17 + 4 unequal charges on the sphere S² with the Coulomb repulsion 1/r

21 classical particles lie on the unit sphere in ℝ³: 17 of kind A with charge q = 1 and 4 of kind B with charge q = 3. A pair at chord distance r has the energy qq′ times 1/r. Enclose the lowest total energy E₀.

Bounds are rounded outwards (lower ones down, upper ones up). Unless stated otherwise, gaps come from the printed bounds.

With t = x·y = 1 − r²/2, two unit charges have f(t) = 1/(2 − 2t)^(1/2). The zonal polynomials of S² are P₁ = t, P₂ = (3t² − 1)/2, P₃ = (5t³ − 3t)/2, P₄ = (35t⁴ − 30t² + 3)/8, … By the addition theorem, Σ_ij z_i z_j P_k(t_ij) ≥ 0 for any weights z.

First take z = q. Then any h = Σ c_k P_k ≤ f with c₁, c₂, … ≥ 0 gives E₀ ≥ [841c₀ − 53h(1)]/2, as Σq = 29 and Σq² = 53. That is the Delsarte–Yudin problem for M = 841/53 ≈ 15.868 equal particles. If their low multipoles vanished, a particle's partners would have Σ t^j = M⟨t^j⟩ − 1, with the uniform average ⟨t^j⟩, that is −1, 4.2893, −1, 2.1736, −1, 1.2668, … The best h of degree m touches f at the nodes t of their Gauss or Radau rule, with weights w, and proves 26.5 Σ w f. The table uses the unrounded t and w.
m | t (w) | f(t) | lower bound
1 | −0.067 (14.87) | 0.6845 | 269.6
2 | −1 (3.66), 0.237 (11.21) | 0.5000, 0.8096 | 288.9
3 | −0.617 (7.2), 0.449 (7.67) | 0.5560, 0.9525 | 299.66
4 | −1 (1.54), −0.376 (7.22), 0.532 (6.11) | 0.5000, 0.6029, 1.034 | 303.12
5 | −0.824 (3.47), −0.185 (6.15), 0.573 (5.24) | 0.5235, 0.6495, 1.082 | 304.33

A single h touches f at the same t for all pairs, whatever their charges. Instead give pairs of the kinds a and b their own h_ab = c_ab + Σ G_k[a, b] P_k ≤ f. If the matrices G_k are positive semidefinite, each multipole term T_k = ½ Σ_ij q_i q_j G_k[a_i, a_j] P_k(t_ij) is nonnegative, and E is a constant plus Σ_pairs qq′(f − h_ab) + Σ T_k. A certificate of degree 4, checked in interval arithmetic, is
h_AA = 0.85148 + 0.6042 P₁ + 0.3836 P₂ + 0.2182 P₃ + 0.0872 P₄
h_AB = 0.83789 + 0.5437 P₁ + 0.3039 P₂ + 0.1379 P₃ + 0.0398 P₄
h_BB = 0.81859 + 0.4893 P₁ + 0.2408 P₂ + 0.0883 P₃ + 0.0182 P₄
The G_k pass an exact positivity test, with determinants 2.5×10⁻⁵, 1.6×10⁻⁵, 0.00025, 3.0×10⁻⁶. The constant is qq′c_ab for each pair, less ½q² Σ_k G_k[a, a] for each particle:
E₀ ≥ 136 × 0.85148 + 204 × 0.83789 + 54 × 0.81859 − 8.5 × 1.2932 − 18 × 0.8366 = 304.8837.

Semidefinite programs give the best certificates. The middle columns are the dual optimum's nearest shell with at least 0.05 partners, as t (partners), and are uncertified.
degree | A around A | A around B | B around B | lower bound | seconds
1 | −0.007 (16) | −0.082 (17) | −0.162 (3) | 269.9 | 0.07
2 | 0.32 (12.62) | 0.214 (11.88) | 0.094 (2.69) | 289.5 | 0.1
4 | 0.651 (6.47) | 0.485 (6.97) | 0.286 (1.7) | 304.90 | 0.2
6 | 0.74 (3.98) | 0.535 (7.26) | 0.251 (0.87) | 307.574 | 0.3
8 | 0.743 (3.48) | 0.575 (6.89) | −0.235 (2.55) | 308.008 | 0.3
13 | 0.743 (3.47) | 0.576 (6.86) | −0.229 (2.52) | 308.015 | 0.5
22 | 0.743 (3.47) | 0.575 (6.86) | −0.228 (2.52) | 308.015 | 0.98

The best of 800 numerical descents (point group C2v) has its nearest pairs in these ranges (up to four in a row).
pairs | t (partners) | energy of all such pairs
A around A | 0.77 to 0.69 (3.41), 0.41 (0.24), 0.3 to 0.07 (4), −0.16 (0.47) | 110.2170
A around B | 0.62 to 0.56 (6.5), 0.39 (0.5), 0.12 (1), 0.02 to −0.05 (3.5) | 164.4371
B around B | −0.23 to −0.24 (2.5), −0.7 (0.5) | 33.4691
So 308.015 ≤ E₀ ≤ 308.124. Relative to the correlation energy (the 85.88 saved over random positions), the gap is 4.4% with a single h of degree 5, and with matrices 45% at degree 1, 22% at 2, 3.8% at 4, 0.64% at 6, 0.14% at 8, 0.13% at 13 and 0.13% at 22.

From unrounded values, the last gap comes from f − h on AB pairs (30%), f − h on AA pairs (16%), T₈ (12%), T₇ (12%) and other terms, each no larger (30% in all). In the degree-22 certificate, the top eigenvectors of G₁, G₂, …, times the charges, weight a B 2.57, 2.17, 1.67, 1.09, 0.45, −0.28, −1.09 times as much as an A, against the charge ratio 3.